Counting the bound states of the well sech²(r)/r

In the continuum in three dimensions, H = −∇² + V(r) (ħ = 1, mass ½), with V(r) = −80 sech²(r)/r. For E = 0, −50 and −200, limit the number N(ℓ) of levels below E with angular momentum ℓ, and the total Σ(2ℓ + 1)N(ℓ).

Limits and their constants are rounded outwards to the digits shown (lower ones down, upper ones up), before being turned into whole counts. The tables' limits and the percentages come from the printed numbers.

In t = ln r, N(ℓ) counts the levels of −d²/dt² − q below −λ², where λ = ℓ + ½ and q = r²(E − V). At E = 0, q = 80r sech²(r), which peaks at r ≈ 0.77. As q ≤ 35.82 ≤ 6.5², only ℓ ≤ 5 can count (Hardy). Each nodal interval needs its own share of ∫q₊^p dt, where q₊ = max(q, 0) (Bargmann for p = 1, otherwise Glaser–Martin–Grosse–Thirring):
∫q₊ dt ≈ 80.000, times 1/2, gives N ≤ 40.01/λ
∫q₊² dt ≈ 1890.8, times 3/16, gives N ≤ 354.6/λ³
∫q₊⁴ dt ≈ 1651100, times 945/8192, gives N ≤ 190500/λ⁷
∫√q₊ dt ≈ 21.170, times 2/π, gives N ≤ 13.48, as V is monotonic (Calogero–Cohn)
Solvable wells in t, with y ∝ r^b, give both limits. Morse's c + A(2y − y²) has ⌈(√A − √(λ² − c))/|b| − ½⌉ levels. Pöschl and Teller's c + Ay/(1 + y)² has ⌈(√(A + b²/4) − 2√(λ² − c))/b − ½⌉ levels. A negative count means none. Interval arithmetic proves:
(a) Aimed at ℓ = 4, y = √(r/0.77) allows q ≥ −60.22 + 95(2y − y²), so N ≥ ⌈18.993 − 2√(λ² + 60.22)⌉.
(b) Aimed at ℓ = 0, y = r/0.84 allows q ≥ −0.01 + 34(2y − y²), so N ≥ ⌈5.330 − √(λ² + 0.01)⌉.
(c) Aimed at ℓ = 4, y = (r/0.72)^(5/2) allows q ≤ 13.3 + 96y/(1 + y)², so N ≤ ⌈3.451 − 4√(λ² − 13.3)/5⌉ for λ² > 13.3.
(d) Aimed at ℓ = 0, y = (r/0.45)^(3/2) allows q ≤ 0.19 + 192y/(1 + y)², so N ≤ ⌈8.752 − 4√(λ² − 0.19)/3⌉.
The table has the three integral limits that depend on λ, which are to be rounded down, and the lettered ones, which are to be rounded up. Then come the range that all the limits prove, Calogero and Cohn's included, and the true N from a validated node count.
ℓ | p=1 | p=2 | p=4 | (a) | (b) | (c) | (d) | proved | N
0 | 80.1 | 2840 | 24400000 | 3.44 | 4.82 | none | 8.43 | 5–9 | 6
1 | 26.7 | 106 | 11200 | 3.18 | 3.82 | none | 6.84 | 4–7 | 5
2 | 16.1 | 22.7 | 313 | 2.68 | 2.82 | none | 5.47 | 3–6 | 4
3 | 11.5 | 8.28 | 29.7 | 1.96 | 1.82 | none | 4.13 | 2–5 | 3
4 | 8.90 | 3.90 | 5.10 | 1.05 | 0.82 | 1.35 | 2.79 | 2 | 2
5 | 7.28 | 2.14 | 1.26 | −0.04 | −0.18 | 0.16 | 1.45 | 0–1 | 1
The total, 91, is bracketed by 5 + 12 + 15 + 14 + 18 = 64 and 9 + 21 + 30 + 35 + 18 + 11 = 124. For ℓ ≤ 5, Bargmann alone allows 464, and all the integrals 211. Numerically, as λ rises from ½, N drops at λ ≈ 1.13, 1.99, 2.86, 3.74, 4.63 and 5.54. These have Σλ ≈ 19.89 and Σλ³ ≈ 354.3, which are 50% and 99.9% of their Lieb–Thirring limits, 40.01 and 354.6.

At E = −50, q = 80r sech²(r) − 50r², which peaks at r ≈ 0.43 and vanishes at 0.843. As q ≤ 19.51 ≤ 4.5², only ℓ ≤ 3 can count. The integrals are about 37.225, 480.07, 124620 and 13.388, so N ≤ 18.62/λ, 90.02/λ³, 14380/λ⁷ and 8.53.
(a) Aimed at ℓ = 2, y = r/0.43 allows q ≥ −1.7 + 21(2y − y²), so N ≥ ⌈4.082 − √(λ² + 1.7)⌉.
(b) Aimed at ℓ = 0, y = r/0.4 allows q ≥ −0.12 + 17(2y − y²), so N ≥ ⌈3.623 − √(λ² + 0.12)⌉.
(c) Aimed at ℓ = 2, y = (r/0.35)^(5/2) allows q ≤ 4.58 + 72y/(1 + y)², so N ≤ ⌈2.931 − 4√(λ² − 4.58)/5⌉ for λ² > 4.58.
(d) Aimed at ℓ = 0, y = r/0.82 allows q ≤ 33(2y − y²), so N ≤ ⌈5.245 − λ⌉.
ℓ | p=1 | p=2 | p=4 | (a) | (b) | (c) | (d) | proved | N
0 | 37.3 | 721 | 1850000 | 2.68 | 3.01 | none | 4.75 | 4–5 | 4
1 | 12.5 | 26.7 | 842 | 2.09 | 2.08 | none | 3.75 | 3–4 | 3
2 | 7.45 | 5.77 | 23.6 | 1.26 | 1.09 | 1.90 | 2.75 | 2 | 2
3 | 5.32 | 2.10 | 2.24 | 0.34 | 0.10 | 0.72 | 1.75 | 1 | 1
The total, 30, is bracketed by 4 + 9 + 10 + 7 = 30 and 5 + 12 + 10 + 7 = 34.

At E = −200, q = 80r sech²(r) − 200r², which peaks at r ≈ 0.18 and vanishes at 0.354. As q ≤ 7.47 ≤ 3.5², only ℓ ≤ 2 can count. The integrals are about 14.662, 72.689, 2769.8 and 8.4683, so N ≤ 7.331/λ, 13.63/λ³, 319.6/λ⁷ and 5.40.
(a) Aimed at ℓ = 0, y = r/0.17 allows q ≥ −0.25 + 7.4(2y − y²), so N ≥ ⌈2.220 − √(λ² + 0.25)⌉.
(b) Aimed at ℓ = 2, y = r/0.18 allows q ≤ 1.07 + 6.4(2y − y²), so N ≤ ⌈2.030 − √(λ² − 1.07)⌉ for λ² > 1.07.
(c) Aimed at ℓ = 0, y = r/0.2 allows q ≤ 8(2y − y²), so N ≤ ⌈2.329 − λ⌉.
ℓ | p=1 | p=2 | p=4 | (a) | (b) | (c) | proved | N
0 | 14.7 | 110 | 41000 | 1.51 | none | 1.83 | 2 | 2
1 | 4.89 | 4.04 | 18.8 | 0.63 | 0.95 | 0.83 | 1 | 1
2 | 2.94 | 0.88 | 0.53 | −0.33 | −0.24 | −0.17 | 0 | 0
The total is exactly 2 + 3 = 5.

Where the rounded working above lands on a short decimal, the bound is taken one unit further out, to allow for the digits not shown.